Two-orbital bosons with pair exchange on the cross-linked ladder at filling 1

Each site of the infinite cross-linked ladder (two legs, with both diagonals in every square) holds any number of bosons a and b, with n = n_a + n_b. A site has 2 leg bonds, 1 rung bond and 2 diagonal bonds.
H = −Σ_leg K_ij − 2 Σ_rung K_ij − ¼ Σ_diagonal K_ij + Σ u_i, with K_ij = a_i†a_j + b_i†b_j + h.c. and u = 12n(n − 1) − 4(a†² + b†²)(a² + b²).
Bound e, the lowest energy per site at mean density ⟨n⟩ = 1.

Bounds and percentage ranges are rounded outwards (lower ends down, upper ends up). Gaps and other percentages come from the printed numbers.

Anderson's bound writes H as a sum of overlapping cluster Hamiltonians h, each at least its lowest level. Single bonds need no chemical potential here. Each h conserves N = Σ n, so small N can be diagonalized (levels at or near the minimum are rounded down, to certified floors). For the tail of large N, h is bounded by a sum of one-site floors, since ±K_ij ≤ n_i + n_j, and (a†² + b†²)(a² + b²) ≤ n² gives u ≥ −12n + 8n².
A leg bond has h = −K₁₂ + (2/9)(u₁ + u₂). On |b, b⟩, |a, b⟩, |a, a⟩, |b², 0⟩, |ab, 0⟩, |a², 0⟩ (symmetrized) it is [0, 0, 0, −2, 0, 0; 0, 0, 0, 0, −2, 0; 0, 0, 0, 0, 0, −2; −2, 0, 0, 32/9, 0, −16/9; 0, −2, 0, 0, 16/3, 0; 0, 0, −2, −16/9, 0, 32/9]. For N = 0…3 the lowest levels are 0, −1, −1.2998, 0.07. For whole n the floor is (16/9)n² − (11/3)n ≥ 2n − 38/9 on each end, so h ≥ 2N − 76/9, which is at least −0.4445 from N = 4 on.
A rung bond has 2 times the h of a leg bond.
A diagonal bond has 1/4 times the h of a leg bond.
So e ≥ −1.2998 + 1/2 × (−2.5996) − 0.325 ≥ −2.925.

Trial states bound e from above. The best Gutzwiller product of one-site states that was found has probabilities P(0), P(1), … ≈ 0.163, 0.678, 0.156, 0.003, <0.001, … with a condensate amplitude of 0.78. From its unrounded amplitudes, on-site energy 1.644 and hopping −2.751 give e ≤ −1.107. Products of clusters of 2 sites, holding all the rung bonds, give −1.269. Matrix-product states of bond dimension 2, 4, 8 and 12 give −1.304, −1.425, −1.461 and −1.477.

In the table, a cluster's bonds first have equal weights within a class, each with its share of its ends. Then each u, n and bond gets its own weight. The chemical potential is optimized for every entry. Sectors up to the listed N (lower for a row's smaller clusters) are certified one by one, on symmetric states, which hold the lowest level by Perron–Frobenius. A 4-clique is four mutually bonded sites, and also counts as two triangles on one bond. Gaps from the reweighted bounds to −1.477 are relative to T = 2.96, the size of the hopping energy in the matrix-product state.
clusters | sites | N ≤ | states in the largest sector | e ≥ (equal) | e ≥ (reweighted) | gap | seconds
bonds | 2, 2, 2 | 18 | 670 | −2.925 | −2.925 | 49% | 1
pairs of adjacent bonds of one class + rung bonds | 3, 3, 2 | 7 | 416 | −2.490 | −2.471 | 34% | 0.5
triangles | 3 | 7 | 792 | −2.099 | −2.088 | 21% | 0.4
4-cliques | 4 | 8 | 1635 | −1.925 | −1.925 | 15% | 0.2
two triangles on one bond | 4, 4, 4 | 8 | 3459 | −1.936 | −1.902 | 14% | 2

Once averaged over the lattice's symmetries, a state has the same ⟨n⟩, ⟨u⟩ and ⟨K⟩ throughout each class, and reweighting exploits that. The optimum of the equally weighted two triangles on one bond has these uncertified averages:
part | averages | its best share of the class's u or K
α: 4 sites of degree 3 | ⟨n⟩ = 1.00, ⟨u⟩ = 1.40 | 0.43
2 rung bonds α–α | ⟨K⟩ = 1.60 | 0.43
2 diagonal bonds α–α | ⟨K⟩ = 1.30 | 0.98
2 leg bonds α–α | ⟨K⟩ = 1.38 | 0.28
β: 1 site of degree 3 | ⟨n⟩ = 1.00, ⟨u⟩ = 1.42 | 0.11
γ: 1 site of degree 3 | ⟨n⟩ = 1.00, ⟨u⟩ = 1.57 | 0.34
δ: 2 sites of degree 2 | ⟨n⟩ = 1.00, ⟨u⟩ = 1.24 | 0.11
1 rung bond β–γ | ⟨K⟩ = 1.55 | 0.56
2 diagonal bonds β–δ | ⟨K⟩ = 1.40 | <0.01
2 leg bonds γ–δ | ⟨K⟩ = 1.45 | 0.71
ε: 2 sites of degree 3 | ⟨n⟩ = 1.00, ⟨u⟩ = 1.48 | 0.01
ζ: 2 sites of degree 2 | ⟨n⟩ = 1.00, ⟨u⟩ = 1.21 | <0.01
1 rung bond ε–ε | ⟨K⟩ = 1.49 | 0.01
2 diagonal bonds ε–ζ | ⟨K⟩ = 1.30 | 0.02
2 leg bonds ε–ζ | ⟨K⟩ = 1.53 | 0.01
After reweighting, ⟨u⟩ = 1.41 to 1.44 on sites, ⟨K⟩ = 1.56 on rung bonds, ⟨K⟩ = 1.42 on diagonal bonds and ⟨K⟩ = 1.43 on leg bonds. Leaving the weights of n, of u or of the bonds unoptimized gives −1.916, −1.928 or −1.928. With all weights free, also making equivalent sites agree on every P(n) up to n = 4 gives −1.898. Thus −1.898 ≤ e ≤ −1.477, and the Gutzwiller bound is too high by 12% to 27% of T.

With the hopping scaled by s, using reweighted two triangles on one bond:
s | e ≥ | Gutzwiller e ≤
1/4 | −0.111 | 0.000
1/2 | −0.490 | −0.053
3/4 | −1.118 | −0.480
5/4 | −2.774 | −1.839
3/2 | −3.700 | −2.642
2 | −5.652 | −4.391
As e is concave in s, the true hopping energy at s = 1 is at least (−5.652 + 1.477)/1 = −4.175 and at most (−1.477 + 0.49)/0.5 = −1.974.